Weighted Anderson clusters for the spin-(2, 1) Heisenberg bond-alternating chain with biquadratic exchange

Each cell n ∈ ℤ has spins aₙ and bₙ of lengths 2 and 1 (ħ = 1), and

H = Σₙ [aₙ·bₙ + 0.5 bₙ·aₙ₊₁ − 0.5 (aₙ·bₙ)² − 0.25 (bₙ·aₙ₊₁)²].

Bound the ground-state energy per cell, e, by sharing each coupling among its copies in a finite cluster, equally and then optimally.

Gaps come from the printed, rounded bounds.

If the translates of K add up to H, then e is at least K's lowest level. All bounds are verified and rounded outwards. On the consecutive sites a₁, b₁, a₂, equal shares give

K = a₁·b₁ + (1/2) b₁·a₂ − (1/2) (a₁·b₁)² − (1/4) (b₁·a₂)².

For total spin 3, with a₁ + b₁ of length 1, 2 or 3, the matrix is [[−183/20, 9√10/20, −3√6/10], [9√10/20, −3, 3√15/10], [−3√6/10, 3√15/10, −27/20]]. The lowest sectors of K begin at −2.25 for total spin 0 (1 multiplet), −7.702 for 1 (3), −8.361 for 2 (3) and −(51 + 3√73)/8 ≈ −9.579001 for 3 (3). So e ≥ −9.57901.

On the consecutive sites a₁, b₁, a₂, b₂ (written a₁…b₂), equal shares give

K = (1/2) (a₁·b₁ + a₂·b₂ + b₁·a₂) − (1/4) [(a₁·b₁)² + (a₂·b₂)² + (b₁·a₂)²].

The lowest sectors of K begin at −7.702 for total spin 0 (3 multiplets), −8.355 for 1 (7), −9.720 for 2 (9) and −7.304 for 3 (8). So e ≥ −9.720.

The lowest multiplet has ⟨a₁·b₁⟩ = −2.48 and ⟨a₂·b₂⟩ = −2.95; ⟨(a₁·b₁)²⟩ = 7.66 and ⟨(a₂·b₂)²⟩ = 8.80. To first order, moving part of a positive coupling to a copy with a higher mean, or of a negative coupling to a copy with a lower mean, raises the level. Optimizing and rounding gives

K = 1.14 a₁·b₁ − 0.14 a₂·b₂ + 0.5 b₁·a₂ − 0.34 (a₁·b₁)² − 0.16 (a₂·b₂)² − 0.25 (b₁·a₂)².

The lowest sectors of K begin at −8.269 for total spin 1, −9.5283 for 2, −8.898 for 3 and −9.5282 for 4. So e ≥ −9.529.

Matrix-product states of bond dimension χ give e ≤ −8.947 (χ = 2), −9.391 (χ = 4) and −9.406 (χ = 8 to 48). For 6 of the 10 clusters tried, picked by their results, the table has the lower bound with equal shares, that level's total spin, and the bound with optimized shares. A gap is the distance to −9.406 as a fraction of that bound's depth below the infinite-temperature energy of −3.

cluster | spins | states | equal shares | total spin | gap | optimized | gap | time
a₁b₁a₂ | 3 | 75 | −9.57901 | 3 | 2.7% | −9.57901 | 2.7% | 0.01 s
a₁…b₂ | 4 | 225 | −9.720 | 2 | 4.9% | −9.529 | 1.9% | 0.05 s
a₁…a₃ | 5 | 1125 | −9.500 | 4 | 1.5% | −9.482 | 1.2% | 0.1 s
a₁…b₃ | 6 | 3375 | −9.580 | 3 | 2.7% | −9.458 | 0.81% | 0.2 s
b₁…a₄ | 6 | 3375 | −9.862 | 3 | 7.1% | −9.482 | 1.2% | 0.3 s
a₁…a₄ | 7 | 16875 | −9.469 | 5 | 0.98% | −9.446 | 0.62% | 2 s

So −9.446 ≤ e ≤ −9.406. The lower bound comes from the row a₁…a₄, whose shares are listed below. The cluster b₁…a₄, which cuts a₁·b₁, (a₁·b₁)² on the left and a₄·b₄, (a₄·b₄)² on the right, leaves an optimized gap of 0.076, which is 1.5 times the 0.052 of a₁…b₃, which cuts b₀·a₁, (b₀·a₁)² on the left and b₃·a₄, (b₃·a₄)² on the right. On a₁…b₃ optimizing gains 0.122. With the rest kept equal, reweighting aₙ·bₙ alone recovers 89% of the unrounded gain; bₙ·aₙ₊₁ alone, 0.1%; (aₙ·bₙ)² alone, 82%; (bₙ·aₙ₊₁)² alone, 0.1% (separate gains need not add up).

On a₁…a₄, the rounded shares below, listed from left to right, prove e ≥ −9.446. At the optimum, some state of the lowest level gives all copies of a term one mean. The means are uncertified.

term | copies' means at equal shares | new shares | common mean at the optimum | trial state
aₙ·bₙ | −2.87, −2.83, −2.78 | 0.84, 0.23, −0.07 | −2.821 | −2.825
bₙ·aₙ₊₁ | −1.65, −1.73, −1.95 | 0.08, 0.33, 0.09 | −1.775 | −1.727
(aₙ·bₙ)² | 8.61, 8.48, 8.35 | 0, −0.34, −0.16 | 8.463 | 8.471
(bₙ·aₙ₊₁)² | 5.82, 5.94, 6.40 | −0.18, −0.07, 0 | 6.021 | 5.931

Periodic rings have the uncertified energies per cell −9.5212 for 2 cells (below [−9.446, −9.406]), −9.4237 for 3 (inside) and −9.4100 for 4 (inside).

With coupling J on (bₙ·aₙ₊₁)², the cluster a₁…b₂ has these rounded best shares. The upper bounds use χ ≤ 16.

J | equal-share bound | shares of aₙ·bₙ | (aₙ·bₙ)² | e ≥ | e ≤
−0.125 | −8.879 | 1.15, −0.15 | −0.3, −0.2 | −8.775 | −8.693
−0.375 | −10.639 | 1.1, −0.1 | −0.3, −0.2 | −10.359 | −10.176
−0.5 | −11.614 | 1.1, −0.1 | −0.35, −0.15 | −11.218 | −10.999
−0.75 | −13.670 | 1, 0 | −0.5, 0 | −13.097 | −12.788